Lattice gas on the star lattice, with a hard core, V₃ and V₄

The infinite star lattice has sites (0,−5), (−5,0), (5,0), (3,1), (1,3), (0,5), repeated with periods (4,4) and (−4,8), with metric R² = x² + xy + y². Each site has an occupation n = 0 or 1, and H = Σ V nᵢnⱼ, counting each pair once, with couplings labelled by symmetry class. No two particles may form a pair of class 1 or 2.

class | R² | example | pairs per site
1 | 3 | (5,0) to (3,1) | 1
2 | 4 | (3,1) to (1,3) | 1/2
3 | 13 | (5,0) to (1,3) | 2
4 | 25 | (5,0) to (0,5) | 1

Bound the least energy per site E₀ at each density θ from 0 to close packing, for (V₃, V₄) = (4, −3), (8, 5) and (8, 1).

With spatial averages θ = ⟨n⟩ and P = ⟨nᵢnⱼ⟩, the energy per site is E = 2V₃P₃ + V₄P₄. An inequality that holds in every state of a small cluster can be averaged over all the cluster's symmetry images. That makes it a linear constraint on these moments in any configuration, periodic or not. Below, a, b, c, … are the values on a cluster's sites, in order, and brackets give the classes of their pairs. Coexisting domains of two structures attain the chord between their points (θ, E). Kanamori's method proves a chord to be E₀ by writing E minus the chord as a sum of nonnegative terms.

For (4, −3), E = 8P₃ − 3P₄. A search of periodic cells suggests these structures, with moments (θ, P₃, P₄):
I: the empty lattice; (0, 0, 0); E = 0
II: particles only at (−1,−3), (4,−3), (7,0), (−4,3), (1,3), (1,8), with periods (8,8), (−8,16) (24-site cell); (1/4, 0, 1/4); E = −3/4
III: particles only where x + y ≡ 1 mod 4 (6-site cell); (1/3, 1/6, 1/6); E = 5/6

On the triangle a (5,0), b (3,1), c (0,5) [ab excluded; bc in class 3; ac in 4], the integer N = a+b−c has ⟨N⟩ = θ and ⟨N²⟩ = 3θ − 2P₃ − 2P₄, so N(N−1) ≥ 0 gives L₁ = θ − P₃ − P₄ ≥ 0.
Chord I–II is exact, as E + 3θ = 3L₁ + 11P₃ ≥ 0.
On the 4-site cluster a (4,−1), b (5,0), c (3,1), d (1,3) [ab, ac, bc, cd excluded; ad, bd in 3], N = a+b+c+d has ⟨N⟩ = 4θ and ⟨N²⟩ = 4θ + 4P₃, so (N−1)(N−2) ≥ 0 gives L₂ = 1 − 4θ + 2P₃ ≥ 0.
Chord II–III is exact, as E − (19θ − 11/2) = 3L₁ + (11/2)L₂ ≥ 0.
On (4,−1), (5,0), (1,3) [ab excluded; ac, bc in 3], (a+b−c)(a+b−c−1) ≥ 0 gives L₃ = θ − 2P₃ ≥ 0.
Also 1/3 − θ = (1/3)L₂ + (1/3)L₃, so III is close-packed.

So at chemical potential μ the ground state has θ = 1/4 for −3 < μ < 19. A linear program at fixed θ also bounds E₀, starting from the range that the one-site moment leaves each term alone (Fréchet's inequalities). The table gives its bound at the θ of II and III as larger clusters are admitted, and the worst gap there, relative to |E| = 5/6 of III.

θ | 1/4 | 1/3 | gap
each term alone (Fréchet) | −3/4 | −1 | 220%
plus L on ≤ 3 sites | −3/4 | −1 | 220%
plus L on ≤ 4 sites | −3/4 | 5/6 | 0

For (8, 5), E = 16P₃ + 5P₄. The candidates are:
I: θ = 0, E = 0
IV: particles only where 8x + y ≡ 1, 11 mod 18 (18-site cell); (2/9, 0, 0); E = 0
V: particles only where 7x + y ≡ 1, 2, 10, 18, 19 mod 24 (36-site cell); (5/18, 1/18, 0); E = 8/9
VI: particles only where 5x + y ≡ 4, 8, 11, 19 mod 24 (12-site cell); (1/3, 1/6, 0); E = 8/3

Chord I–IV is exact, as E = 16P₃ + 5P₄ ≥ 0.
On a (−1,−3), b (4,−3), c (−3,−1), d (4,−1), e (−5,0), f (5,0), g (−4,1), k (3,1), l (−4,3), m (1,3), o (−3,4), p (−1,4), r (−5,5), s (0,5), add these lines, whose means follow the arrows:
  −(c + d) − 2(a + b) − 3(e + f + g + k + l + m + o + p + r + s) → −36θ
  4(os + pr) + 3(el + fm + gr + ks) + 2(ae + ag + bf + bk + lp + mo) + cl + dm + go + kp → 36P₃
  3(er + fs) + 2(ab + rs) − (co + dp) → 8P₄
  eo + fp − (cr + ds) → 0, in a further class 6, with R² = 28
  2(ad + bc) − 2(cp + do) → 0, in a further class 7, with R² = 39
Over 627 allowed states the least sum is −8, so L₄ = 2 − 9θ + 9P₃ + 2P₄ ≥ 0.
Chord IV–V is exact, as E − (16θ − 32/9) = (16/9)L₄ + (13/9)P₄ ≥ 0.
Chord V–VI is exact, as E − (32θ − 8) = 8L₂ + 5P₄ ≥ 0.
So θ = 2/9 for 0 < μ < 16 and θ = 5/18 for 16 < μ < 32. At θ = 1/3 the linear program's bound, with Fréchet's inequalities always kept, drops from 8/3 to 16/9 without L₂. No other single L matters there.

For (8, 1), E = 16P₃ + P₄. The candidates are:
I: θ = 0, E = 0
IV: θ = 2/9, E = 0
VII: particles only where 4x − y ≡ 1, 5, 19, 23, 28, 44 mod 48 (24-site cell); (1/4, 0, 1/6); E = 1/6
V: θ = 5/18, E = 8/9
VI: θ = 1/3, E = 8/3

Chord I–IV is exact, as E = 16P₃ + P₄ ≥ 0.
On a (1,−4), b (3,−4), c (−3,−1), d (4,−1), e (−5,0), f (5,0), g (−4,1), k (3,1), l (−4,3), m (1,3), o (−3,4), p (−1,4), r (−5,5), s (0,5), add:
  a + b − 2(g + k + l + m) − 3(o + p + r + s) → −18θ
  3(os + pr) + 2(go + gr + kp + ks) + cl + dm + el + fm + lp + mo − (ac + bd) → 18P₃
  3rs → 3P₄
  gp + ko − (ad + bc) → 0, in a further class 5, with R² = 27
  ls + mr − (ae + bf) → 0, in class 6
  gs + kr − (af + be) → 0, in a further class 8, with R² = 48
Over 627 allowed states the least sum is −4, so L₅ = 4 − 18θ + 18P₃ + 3P₄ ≥ 0.
Chord IV–VII is exact, as E − (6θ − 4/3) = (1/3)L₅ + 10P₃ ≥ 0.
Chord VII–V is exact, as E − (26θ − 19/3) = 5L₂ + (1/3)L₅ ≥ 0.
Chord V–VI is exact, as E − (32θ − 8) = 8L₂ + P₄ ≥ 0.
So θ = 2/9 for 0 < μ < 6, θ = 1/4 for 6 < μ < 26 and θ = 5/18 for 26 < μ < 32. At θ = 1/3 the linear program's bound drops from 8/3 to 4/3 without L₂. No other single L matters there.

The searches whose results were kept took 0.4 s, with candidate clusters and inequalities already listed.